A donor in a parabolic well and a perpendicular magnetic field

The confinement has ω_z = 2, and B = 1 lies along z. In effective atomic units and without spin, H = ½(p + A)² + 2z² − 1/r, with A = (−½y, ½x, 0). Enclose E, the lowest level with L_z = m = −2 and odd parity under z → −z, in the 3D continuum.

Bounds, including intermediate ones, are rounded outwards (lower ones down, upper ones up). Gaps and percentages come from the printed numbers.

In this sector H = H₀ − 1/r with H₀ = ½p² + 0.125ρ² + 2z² − 1, where ρ² = x² + y². Its transverse frequency is 0.5. Its spectrum in the sector starts at E₀ = 3·0.5 + 1.5·2 − 1 = 3.5.

Dropping the harmonic terms leaves the Coulomb level n = 4, so E ≥ −1/32 − 1. By the diamagnetic inequality in the half-space z > 0, 0.115(p + A)² − 1/r ≥ −0.125/0.23. The rest of H is at least 3.0174, so E ≥ 2.4739. The tangent 0.125ρ² ≥ 0.9886 − 1.955/ρ² turns |m| = 2 into 0.3 and n into 2.3, so dropping the well in z, E ≥ −0.1060. Giving 0.055p² to the attraction puts its level n = 4 at −0.03125/0.11. Then H₀ − 0.055p² starts at 4.5·√0.89 − 1 ≥ 3.2452. Together, E ≥ 2.9611. From above, the trial function r³ e^(−λr) with nℓ = 4f has ⟨H⟩ = 0.5λ² − 0.25λ − 1 + 16.875/λ², and λ = 2.5 gives E ≤ 4.2.

To prove E ≥ ε, show that H − ε has no negative eigenvalue. For a share t of the kinetic energy, write H − ε = [t(p² + λ²)/2 − 1/r] + W. The bracket is diagonal in the Sturmians, which are Coulomb functions with the common exponent λ and ⟨1/r⟩ = 1. Its entries are tλn − 1, with n = radial nodes + ℓ + 1, so only the first few are negative. If W ≥ 0, then W ≥ WP(PWP)⁻¹PW for any projector P (Aronszajn), and with P on a few Sturmians that leaves a finite matrix. For one function φ, with w = ⟨s, Wφ⟩ on each Sturmian s, the determinant changes sign, so that one negative eigenvalue is lifted, if ⟨φ, Wφ⟩ + Σw²/(tλn − 1) < 0. Sturmians left out of a table have w = 0.

Take t = 0.073, λ = 3 and ε = 3.004. Then H₀ − 0.0365p² starts at 4.5·√0.927 − 1 ≥ 3.3326. That is at least ε + tλ²/2 = 3.3325, so W ≥ 0. For the single Sturmian φ with nℓ = 4f,
  Wφ = [11.124/r − 8.504 + 0.125ρ² + 2z²]φ.
The table has each operator's element between s and φ at λ = 1. By scaling, w is their sum with the weights −8.504/3 ≈ −2.8347, 0.125/3³ ≈ 0.0046296 and 2/3³ ≈ 0.074074, plus 11.124 for s = φ.
s (nℓ) | overlap | ρ² | z² | w | tλn − 1 | w²/(tλn − 1)
4f | 4 | 60 | 30 | 2.285 | −0.124 | −42.11
5f | −√2 | −45√2 | −45√2/2 | 1.357 | 0.095 | 19.38
6f | 0 | 30 | 15 | 1.250 | 0.314 | 4.976
6h | 0 | −12√5 | 12√5 | 1.863 | 0.314 | 11.05
7f | 0 | −√30 | −√30/2 | −0.2282 | 0.533 | 0.09770
7h | 0 | 2√15 | −2√15 | −0.5379 | 0.533 | 0.5428
The last column and ⟨φ, Wφ⟩ = 2.285 add up to −3.8 < 0. That lifts the bracket's only negative entry, so E ≥ 3.004.

Now P takes all Sturmians with n ≤ N. The upper bound is Rayleigh–Ritz's in the same shells, with its own λ, and both are checked in interval arithmetic.
N | functions | λ | t | lower | upper | gap/binding | seconds, given λ
4 | 1 | 2.8 | 0.078 | 3.01 | 4.2 | 2.7 | 0.009
5 | 2 | 2.3 | 0.096 | 3.02 | 4.04 | 2.3 | 0.009
6 | 4 | 3 | 0.0674 | 3.040 | 3.39 | 0.79 | 0.01
8 | 9 | 3 | 0.0661 | 3.0511 | 3.148 | 0.22 | 0.01
10 | 16 | 2.5 | 0.0819 | 3.0558 | 3.087 | 0.071 | 0.01
13 | 30 | 4 | 0.04307 | 3.05746 | 3.0620 | 0.010 | 0.02
17 | 56 | 4 | 0.04304 | 3.057672 | 3.05789 | 4.9e-4 | 0.03
23 | 110 | 5 | 0.02995 | 3.0577252 | 3.05772918 | 9.0e-6 | 0.06
31 | 210 | 5 | 0.029 | 3.057728548 | 3.057728562 | 3.2e-8 | 0.06
The binding energy obeys 0.442271438 ≤ E₀ − E ≤ 0.442271452, and relative gaps use its lower end. The earlier lower bounds fall short of the best upper one by 925% (free atom), 132% (diamagnetic inequality), 715% (tangent), 22% (shared kinetic energy) and 12% (one-function projection). For a host like ZnO (mass 0.27, permittivity 8) the energy unit is 115 meV, so this level lies about 50.9 meV below E₀ at 268 T.

Keeping only the lowest angular momenta, at N = 17 and the same λ, with t searched afresh:
max ℓ | its weight in ψ at N = 31 (uncertified) | lower | upper
3 | 0.6793 | 3.006 | 3.94
5 | 0.2471 | 3.045 | 3.32
7 | 0.0594 | 3.0550 | 3.129
9 | 0.0118 | 3.0572 | 3.076
11 | 0.0021 | 3.05765 | 3.0616

The best Ritz function's moments (uncertified), with the first trial's in brackets, are ⟨1/r⟩ ≈ 0.456 (0.625), ⟨ρ²⟩ ≈ 5.29 (2.40) and ⟨z²⟩ ≈ 0.741 (1.20).

Other levels, bounded the same way:
sector | level | lower | upper | level − E ≥ | ≤
m = 0, even in z | 1 | 0.27820 | 0.27824 | −2.77953 | −2.77948
m = 0, odd in z | 1 | 2.67696 | 2.67697 | −0.38077 | −0.38075
m = −1, even in z | 1 | 0.86222 | 0.86223 | −2.19551 | −2.19549

Varying B:
B | E₀ | binding at least | at most
0.35 | 3.175 | 0.28694 | 0.28695
0.7 | 3.35 | 0.38262 | 0.38263
1 | 3.5 | 0.44227 | 0.44228
1.4 | 3.7 | 0.50515 | 0.50516